Ranking 4 shapes of H₆⁵⁺

Shape I: Sites 1–6 are fixed at (0,1,1), (1,0,1), (1,1,0), (1,2,1), (2,1,1) and (3,2,1), in units of 2.2/√2.
Shape II: Sites 1–6 are fixed at (0,0,0), (0,1,1), (1,0,1), (1,1,0), (1,2,1) and (2,1,1), in units of 2.2/√2.
Shape III: Sites 1–6 are fixed at (0,0,1), (0,1,0), (0,2,1), (1,0,2), (1,2,0) and (2,1,2), in units of 2.2/√2.
Shape IV: Sites 1–6 are fixed at (0,1,0), (0,1,2), (1,0,0), (1,1,1), (2,0,1) and (2,2,1), in units of 2.2/√2.
Each site holds a proton. An electron in ℝ³ has H = −½Δ − Σ Zᵢ/rᵢ in atomic units, Zᵢ being the 6 charges and rᵢ its distances to them. How do I, II, III and IV rank by the ground energy E, and by E + U with the nuclear repulsion U?

Bounds are rounded outwards (lower ones down, upper ones up). Differences and the percentage come from the printed bounds.

First, each one's point group, its repulsion, and the upper bound from an atomic orbital exp(−Zᵢrᵢ) on the best site:
I (C₁): U = 9/2.2 + 3/√9.68 + 1/√14.52 + 1/4.4 + 1/√24.2 is in [5.7481, 5.7482]. Site 5 feels the potential 4/2.2 + 1/3.11 ≈ 2.14, and gives E ≤ −2.56.
II (Cs): U = 11/2.2 + 2/√9.68 + 2/√14.52 is in [6.1676, 6.1677]. Site 4 feels the potential 5/2.2 ≈ 2.27, and gives E ≤ −2.68.
III (C₁): U = 6/2.2 + 1/√9.68 + 6/√14.52 + 2/4.4 is in [5.0778, 5.0779]. Site 2 feels the potential 3/2.2 + 1/3.81 + 1/4.4 ≈ 1.85, and gives E ≤ −2.29.
IV (C₂): U = 7/2.2 + 2/√9.68 + 6/√14.52 is in [5.3992, 5.3993]. Site 4 is as in II.

By Lieb's monotonicity theorem, E can't fall if none of the 15 distances shrinks.
E(II) ≤ E(I): sending II's sites 1–6 to I's 6, 4, 5, 3, 1, 2 stretches R₁₂ from 2.2 to 3.11, R₁₄ from 2.2 to 3.81, R₁₅ from 3.81 to 4.92 and R₁₆ from 3.81 to 4.4.
E(II) ≤ E(III): sending II's sites 1–6 to III's 1, 2, 4, 3, 5, 6 stretches R₁₄ from 2.2 to 3.11, R₂₃ from 2.2 to 3.81, R₂₆ from 3.11 to 4.4, R₃₄ from 2.2 to 3.81, R₃₅ from 3.11 to 4.4, R₄₆ from 2.2 to 3.81 and 1 more.
E(II) ≤ E(IV): sending II's sites 1–6 to IV's 1, 2, 3, 4, 6, 5 stretches R₁₂ from 2.2 to 3.11, R₂₃ from 2.2 to 3.81, R₂₅ from 2.2 to 3.81, R₂₆ from 3.11 to 3.81, R₃₅ from 3.11 to 3.81 and R₅₆ from 2.2 to 3.11.

Write E = −k²/2. Relative to −½Δ + k²/2, each k/rᵢ has the eigenvalue 1/n on the nth shell of Sturmians (hydrogen orbitals with exponent k) about its site. Raising these to 1/(N+1) past shell N can only strengthen the attraction, and dropping them only weaken it, so finite matrices enclose E (Birman–Schwinger). The table has these enclosures, and how many of the 6 pairs they order.
N | I | II | III | IV | by E | by E+U | time
2 | [−3.72, −1.83] | [−3.74, −1.93] | [−3.66, −1.53] | [−3.69, −1.67] | 0 | 0 | 90 ms
4 | [−2.98, −2.70] | [−3.10, −2.92] | [−2.68, −2.30] | [−2.87, −2.59] | 3 | 3 | 0.1 s
6 | [−2.928, −2.879] | [−3.064, −3.034] | [−2.594, −2.528] | [−2.822, −2.785] | 6 | 6 | 0.4 s
8 | [−2.920, −2.902] | [−3.058, −3.043] | [−2.581, −2.557] | [−2.813, −2.796] | 6 | 6 | 2.5 s

With the best bounds above, the differences in E are I − II in [0.123, 0.156], IV − I in [0.089, 0.124] and III − IV in [0.215, 0.256]. So II < I < IV < III. The widest enclosure is 5.2% of the least difference between II and III, 0.462. The single orbitals wrongly put IV below I. The differences in E + U are IV − III in [0.065, 0.107], I − IV in [0.224, 0.260] and II − I in [0.263, 0.297]. So III < IV < I < II.